Ground-state bootstrap of a circuit of five Josephson junctions on three islands

Superconducting islands 1, 2 and 3 and the ground, 0, are joined by the junctions 1–0 (two pairs at a time), 1–2, 1–3, 2–0 (area 0.5) and 2–3 (area 0.5, flux phase π). A junction of the default area, 1, has capacitance C and Josephson energy 2, in units of e²/2C. H = 4nᵀc⁻¹n + V, where c is the capacitance matrix in units of C, nⱼ = −i ∂/∂φⱼ counts Cooper pairs, with no cut-off, and
  V = −cos φ₂ − 2 cos 2φ₁ − 2 cos(φ₁ − φ₃) − 2 cos(φ₁ − φ₂) + cos(φ₂ − φ₃).
Bound the ground energy E₀ on both sides.

Bounds, including derived ones, are rounded outwards (lower ones down, upper ones up). Gaps and growth factors come from the printed numbers.

Here c = [3, −1, −1; −1, 2, −0.5; −1, −0.5, 1.5], so the charging energy is (44n₁² + 64n₁n₂ + 80n₁n₃ + 56n₂² + 80n₂n₃ + 80n₃²)/15. The ground state is invariant under (φ₁, φ₂, φ₃) → (−φ₁, −φ₂, −φ₃). For an angle θ, write i[H, θ] = 2κm with [θ, m] = i, and V′ = i[m, V]. The stationarity of m sin tθ is the recursion 2κt⟨m cos tθ m⟩ = ⟨V′ sin tθ⟩ − ½κt³⟨cos tθ⟩. For instance, at t = 1:
  θ = 2φ₁: κ = 176/15, m = (11n₁ + 8n₂ + 10n₃)/22, V′ = (4 sin φ₂ + 22 sin 2φ₁ + sin(φ₁ − φ₃) + 3 sin(φ₁ − φ₂) + sin(φ₂ − φ₃))/11
    ⟨m cos θ m⟩ = (330 − 1936⟨cos 2φ₁⟩ + 45⟨cos(φ₁ + φ₂)⟩ + 15⟨cos(φ₁ + φ₃)⟩ − 60⟨cos(2φ₁ + φ₂)⟩ + 60⟨cos(2φ₁ − φ₂)⟩ − 330⟨cos 4φ₁⟩ − 15⟨cos(3φ₁ − φ₃)⟩ − 45⟨cos(3φ₁ − φ₂)⟩ − 15⟨cos(2φ₁ + φ₂ − φ₃)⟩ + 15⟨cos(2φ₁ − φ₂ + φ₃)⟩)/7744
  θ = φ₁ − φ₃: κ = 44/15, m = (n₁ − 2n₂ − 10n₃)/11, V′ = (−2 sin φ₂ + 4 sin 2φ₁ + 22 sin(φ₁ − φ₃) + 6 sin(φ₁ − φ₂) − 8 sin(φ₂ − φ₃))/11
    ⟨m cos θ m⟩ = (165 + 30⟨cos(φ₁ + φ₃)⟩ − 242⟨cos(φ₁ − φ₃)⟩ − 60⟨cos(φ₁ − φ₂)⟩ + 45⟨cos(φ₂ − φ₃)⟩ + 15⟨cos(φ₁ + φ₂ − φ₃)⟩ − 15⟨cos(φ₁ − φ₂ − φ₃)⟩ − 30⟨cos(3φ₁ − φ₃)⟩ − 165⟨cos(2φ₁ − 2φ₃)⟩ − 45⟨cos(2φ₁ − φ₂ − φ₃)⟩ + 60⟨cos(φ₁ + φ₂ − 2φ₃)⟩)/968

For a real periodic F, H is the local energy ε = (H exp F)/exp F plus a positive form in the operators ∂ⱼ − ∂ⱼF. Take
  F = 0.19 cos φ₂ + 0.15 cos 2φ₁ + 0.39 cos(φ₁ − φ₃) + 0.46 cos(φ₁ − φ₂) − 0.12 cos(φ₂ − φ₃)
  ∂₁F = −0.3 sin 2φ₁ − 0.39 sin(φ₁ − φ₃) − 0.46 sin(φ₁ − φ₂)
  ∂₂F = −0.19 sin φ₂ + 0.46 sin(φ₁ − φ₂) + 0.12 sin(φ₂ − φ₃)
  ∂₃F = 0.39 sin(φ₁ − φ₃) − 0.12 sin(φ₂ − φ₃)
  ε = (−52745 − 10488 cos φ₁ − 21800 cos φ₂ + 1824 cos φ₃ − 18000 cos 2φ₁ − 8280 cos(φ₁ + φ₂) − 2340 cos(φ₁ + φ₃) − 57576 cos(φ₁ − φ₃) − 59712 cos(φ₁ − φ₂) + 5054 cos 2φ₂ + 30636 cos(φ₂ − φ₃) + 9120 cos(2φ₁ + φ₂) − 9120 cos(2φ₁ − φ₂) − 2964 cos(φ₁ + φ₂ − φ₃) + 2964 cos(φ₁ − φ₂ − φ₃) + 10488 cos(φ₁ − 2φ₂) − 1824 cos(2φ₂ − φ₃) + 9900 cos 4φ₁ + 2340 cos(3φ₁ − φ₃) + 8280 cos(3φ₁ − φ₂) + 1440 cos(2φ₁ + φ₂ − φ₃) + 16731 cos(2φ₁ − 2φ₃) − 1440 cos(2φ₁ − φ₂ + φ₃) + 10764 cos(2φ₁ − φ₂ − φ₃) + 19044 cos(2φ₁ − 2φ₂) − 7488 cos(φ₁ + φ₂ − 2φ₃) − 6624 cos(φ₁ − 2φ₂ + φ₃) + 2016 cos(2φ₂ − 2φ₃))/75000
A sum of squares proves ε ≥ −2.15, so E₀ ≥ −2.15.

At level L, an operator O combines products of up to L of V's exponentials, and of up to L − 1 with one nⱼ. Every state has ⟨O†O⟩ ≥ 0, and the ground state is stationary and has ⟨O†[H, O]⟩ ≥ 0 too. The least and greatest ⟨H⟩ that they allow bound E₀, by exactly checked semidefinite duals. The gap is from the lower bound to the best trial energy, relative to the energy gained from V, −E₀ ≈ 1.37.

L | operators | lower, from ⟨O†O⟩ alone | lower | upper | gap | seconds
1 | 14 | −2.20 | −1.71 | none | 0.25 | 0.1
2 | 88 | −1.405 | −1.3774 | 1.43 | 0.0025 | 32

Trial states give E₀ ≤ −0.43 (a product state) and E₀ ≤ −1.3740 (all |nⱼ| ≤ 9). The bootstrap's upper bound can't pass about −0.74, the ground energy with n shifted by (0.5, 0.5, 0.5), whose commutators are the same. With constraints left out at level 2:

restriction | lower | distance from the best trial energy grows by
no exponential multiplies an nⱼ | −1.415 | ×12
no product of two exponentials | −1.453 | ×23
no new operator uses 2φ₁ | −1.411 | ×11

The constraints bound other means too. The last two columns are uncertified.

mean of | certified at level 2, with ⟨H⟩ ≤ the trial energy | an optimum of ⟨O†O⟩ ≥ 0 at level 1 | product state
cos 2φ₁ | [0.174, 0.199] | 0.35 | 0.22
cos(φ₁ − φ₂) | [0.485, 0.535] | 0.59 | 0.19
cos(φ₁ − φ₃) | [0.379, 0.422] | 0.48 | 0.045
cos φ₂ | [0.292, 0.350] | 0.54 | 0.41

O = −0.1 sin φ₂ + 0.7 sin(φ₁ − φ₃) − sin(φ₁ − φ₂) + 0.4 sin(φ₂ − φ₃) has zero mean, ⟨O[H, O]⟩ ≤ 2.754 and ⟨O²⟩ ≥ 1.091, so E₁ − E₀ ≤ 2.525 (diagonalization gives 2.046). Second-order perturbation theory gives −1.953, which is provably too low.